How small can Zn²¹⁺ be?

Zn²¹⁺ (fluorine-like zinc) has 9 electrons and a fixed nucleus, with H = Σᵢ(−½∇ᵢ² − 30/rᵢ) + W (continuum, nonrelativistic, atomic units), where W sums 1/rᵢⱼ over 36 pairs. What do bounds on energies prove about ⟨Σrᵢ⟩, ⟨Σrᵢ²⟩ and ⟨Σ1/rᵢ²⟩ in an exact ground state, of energy E?

Bounds are rounded outwards (lower ones down, upper ones up), as are the two percentages that pin ⟨Σ1/rᵢ²⟩. The gap and percentages come from the printed numbers.

The Hartree–Fock determinant 1s² 2s² 2p⁵ ²P° gives E ≤ −1484.7. So for an observable A and any number t, a lower bound L on H + tA gives, in the ground state, t⟨A⟩ ≥ L − E ≥ L + 1484.7. Smearing the 9 electrons to Gaussians of width s lowers their repulsion, and their difference from a screening charge (charges q shaped like exp(−r²/a²)) has a positive Coulomb energy. Dropping that square gives Onsager's inequality W ≥ Σᵢu(rᵢ) − D, with u(r) = maxₛ[Σq erf(r/√(a² + s²))/r − 1/(√(2π)s)] and D = ΣΣqq′/√(π(a² + a′²)). That leaves independent electrons, whose lowest levels we add up. At t = 0, (q, a) = (1.52, 0.049), (3.44, 0.13), (4.02, 0.24) gives D ≤ 209.78 (the unrounded sum of self-energies near 18.8, 36.3, 26.9 and cross terms near 42.5, 28.1, 57.2). At a few radii, with one term for each Gaussian and the smeared electron's self-energy last, adding the terms as rounded:

r | best s | u(r) | screened charge 30 − ru
0.02 | 0.036 | 27.2 + 28.6 + 18.6 − 11.1 = 63.3 | 28.7
0.05 | 0.043 | 21.9 + 27.1 + 18.3 − 9.3 = 58.0 | 27.1
0.1 | 0.061 | 14.1 + 23.2 + 17.4 − 6.5 = 48.2 | 25.2
0.2 | 0.10 | 7.5 + 15.7 + 14.5 − 4.0 = 33.7 | 23.3
0.5 | 0.26 | 3.02 + 6.78 + 7.67 − 1.53 = 15.94 | 22.0

Lower bounds on the filled levels of −½∇² − 30/r + u are 1s² −392.16, 2s² −77.85, 2p⁵ −74.08, so E ≥ −1310.42 − 209.78 ≥ −1520.2. That gap, 35.5 or 2.4% of the upper bound's size, gets divided by t, so t can't be small, while a large t distorts the atom.

The virial theorem puts the kinetic energy at T ≤ 1520.2. Hardy's inequality gives ⟨Σ1/rᵢ²⟩ ≤ 8T ≤ 12162. Filling oscillator shells, 2 × 1.5 + 6 × 2.5 + 1 × 3.5 = 21.5, gives ⟨Σrᵢ²⟩ ≥ 21.5²/2T ≥ 0.152. Filling hydrogenic ones gives ⟨Σ1/rᵢ⟩ ≤ 2√((2/2 + 7/8)T) ≤ 107, so ⟨Σrᵢ⟩ ≥ 9²/107 ≥ 0.75. Adding tA to the one-electron potential, and refitting the screening, gives, around the best t:

A | t | L | ⟨A⟩
Σ1/rᵢ² | −0.015 | −1588.2 | ≤ 6900
Σ1/rᵢ² | −0.03 | −1667.6 | ≤ 6097
Σ1/rᵢ² | −0.07 | −1974.2 | ≤ 6993
Σ1/rᵢ² | 0.02 | −1442.9 | ≥ 2090
Σ1/rᵢ² | 0.05 | −1348.7 | ≥ 2720
Σ1/rᵢ² | 0.1 | −1229.5 | ≥ 2552
Σrᵢ | 150 | −1313.5 | ≥ 1.14
Σrᵢ | 300 | −1129.0 | ≥ 1.18
Σrᵢ | 700 | −685.7 | ≥ 1.14
Σrᵢ² | 300 | −1433.6 | ≥ 0.170
Σrᵢ² | 700 | −1342.1 | ≥ 0.203
Σrᵢ² | 1500 | −1190.3 | ≥ 0.196

With the term 700r², (q, a) = (1.38, 0.047), (3.59, 0.11), (4.03, 0.19) gives D ≤ 250.17 and, per electron, the lower bounds 1s² −381.86, 2p⁶ −47.37, 2s −43.95, so H + tA ≥ −1091.89 − 250.17 ≥ −1342.1. Hence ⟨Σrᵢ²⟩ ≥ (−1342.1 + 1484.7)/700 ≥ 0.203. Compared with t = 0, this filling has 1 more in 2p, with 1 fewer in 2s.

With the term 300r, (q, a) = (1.53, 0.047), (4.54, 0.12), (2.91, 0.2) gives D ≤ 254.48 and, per electron, the lower bounds 1s² −368.15, 2p⁶ −20.39, 2s −15.82, so H + tA ≥ −874.46 − 254.48 ≥ −1129.0. Hence ⟨Σrᵢ⟩ ≥ (−1129.0 + 1484.7)/300 ≥ 1.18.

The term −0.03/r² lowers the effective l of s states to √(¼ − 0.06) − ½ = −0.064. Then (q, a) = (1.58, 0.045), (3.69, 0.13), (3.71, 0.24) gives D ≤ 218.30 and, per electron, the lower bounds 1s² −452.53, 2s² −83.64, 2p⁵ −75.39, so H + tA ≥ −1449.29 − 218.30 ≥ −1667.6. Hence ⟨Σ1/rᵢ²⟩ ≤ (−1667.6 + 1484.7)/(−0.03) ≤ 6097.

For comparison, per electron in the determinant's (not canonical) orbitals:

subshell | ⟨1/r²⟩ | ⟨r⟩ | ⟨r²⟩
1s | 1754 | 0.0510 | 0.00348
2s | 180 | 0.222 | 0.0579
2p | 58.9 | 0.192 | 0.0448
sum over all 9 | 4163 | 1.51 | 0.347

So ⟨Σ1/rᵢ²⟩, of which 1s supplies 84%, is pinned between 65% and 147% of the determinant's value. The bound on ⟨Σrᵢ⟩ reaches 78% (from T alone, 50%), and that on ⟨Σrᵢ²⟩, of which 2p supplies 65%, reaches 59% (from T alone, 44%). Neither gets an upper bound, since for t < 0 the energy is unbounded below.